Barta's bound for the Heisenberg model on a 13-site fragment of the honeycomb lattice

For 13 spins 1/2, H = Σ Sᵢ·Sⱼ over 13 bonds: 1–2, 2–5, 3–6, 4–5, 4–7, 5–8, 6–7, 6–9, 7–10, 8–11, 10–11, 11–12, 12–13. Bound the lowest energy E with total Sᶻ = 1/2, and the step from E to the lowest energy with Sᶻ = 3/2.

Bounds are rounded outwards (lower ones down, upper ones up) unless marked “about”. Errors and the step's range come from the printed bounds.

Rotating the sublattice {2,4,6,8,10,12} by π about z (Marshall) makes every exchange element −1/2, so E ≥ min Hψ/ψ for any ψ > 0 on the 1716 configurations with 6 spins down. By Lieb–Mattis the ground state has spin (7 − 6)/2 = 1/2, so E is its energy. If a counts antiparallel bonds, ψ = 1 has Hψ/ψ = 3.25 − a. As a is at most 13 and averages 13×2×6×7/(13×12) = 7, −9.75 ≤ E ≤ −3.750.

Take ψ = tᵃ with t = 1.37. Exchanging an antiparallel bond's spins adds −½t^(the change in a) to the diagonal energy. The worst configuration at each a:
a | configurations | down spins of the worst | Hψ/ψ
13 | 1 | {2,4,6,8,10,12} | −3.25 − ½(2t⁻¹ + 2t⁻² + 8t⁻³ + t⁻⁴) ≥ −6.211
12 | 7 | {1,5,6,7,11,13} | −2.75 − ½(2 + 4t⁻¹ + 6t⁻³) ≥ −6.377
11 | 20 | {1,5,6,7,11,12} | −2.25 − ½(t + 2 + 5t⁻¹ + 3t⁻³) ≥ −6.344
10 | 89 | {1,5,6,7,8,12} | −1.75 − ½(2t + 2 + 6t⁻¹) ≥ −6.310
9 | 231 | {1,4,6,7,8,12} | −1.25 − ½(t³ + 2t + 2 + 4t⁻¹) ≥ −6.366
8 | 316 | {1,4,6,7,11,12} | −0.75 − ½(t³ + 4t + 2 + t⁻¹) ≥ −6.141
7 | 375 | {2,3,4,5,11,12} | −0.25 − ½(t³ + t² + 4t + t⁻¹) ≥ −5.580
6 | 356 | {1,6,7,8,10,11} | 0.25 − ½(3t³ + t + 2) ≥ −5.293
5 | 188 | {1,4,7,10,11,12} | 0.75 − ½(t⁴ + 2t³ + 2t) ≥ −4.953
4 | 99 | {2,3,5,6,8,9} | 1.25 − ½(t⁴ + 2t³ + t) ≥ −3.768
3 | 33 | {1,2,4,5,7,10} | 1.75 − ½(t⁴ + 2t³) ≥ −2.583
2 | 1 | {3,4,6,7,9,10} | 2.25 − ½(2t³) ≥ −0.322
So E ≥ −6.377. Raising t worsens the row a = 9, and lowering it a = 12. Numerically, those values of a hold 20% and 15% of the true state's weight.

For comparison, H is the sum of the stars of 2 and 3 bonds around {2,4,6,8,10,12}, with the minima −(2 + 2)/4 and −(3 + 2)/4, so E ≥ −5×1 − 1.25 = −6.25.

The eigenvector certifies −5.62171 ≤ E ≤ −5.62170. Barta's and Rayleigh's bounds, each optimized, with parameters counted after symmetry and errors relative to that upper end:
  tᵃ (1 parameter): −6.371 (13%) and −5.228 (7.0%)
  a factor per bond and site (14 parameters): −5.902 (5.0%) and −5.485 (2.4%)
  + pairs at distance 2 (24 parameters, 0.1 s): −5.869 (4.4%) and −5.591 (0.55%)
  + all pairs (38 parameters, 0.2 s): −5.751 (2.3%) and −5.6163 (0.096%)
Rayleigh's best t is about 1.634, and at its unrounded value Barta's bound is about −8.8.

With 5 spins down, such functions give [−5.293, −5.118]. So by them alone the step lies between −5.293 + 5.6163 = 0.3233 and −5.118 + 5.751 = 0.633. That sector's eigenvector certifies [−5.12841, −5.12840], and the two eigenvectors narrow the difference to [0.49329, 0.49331].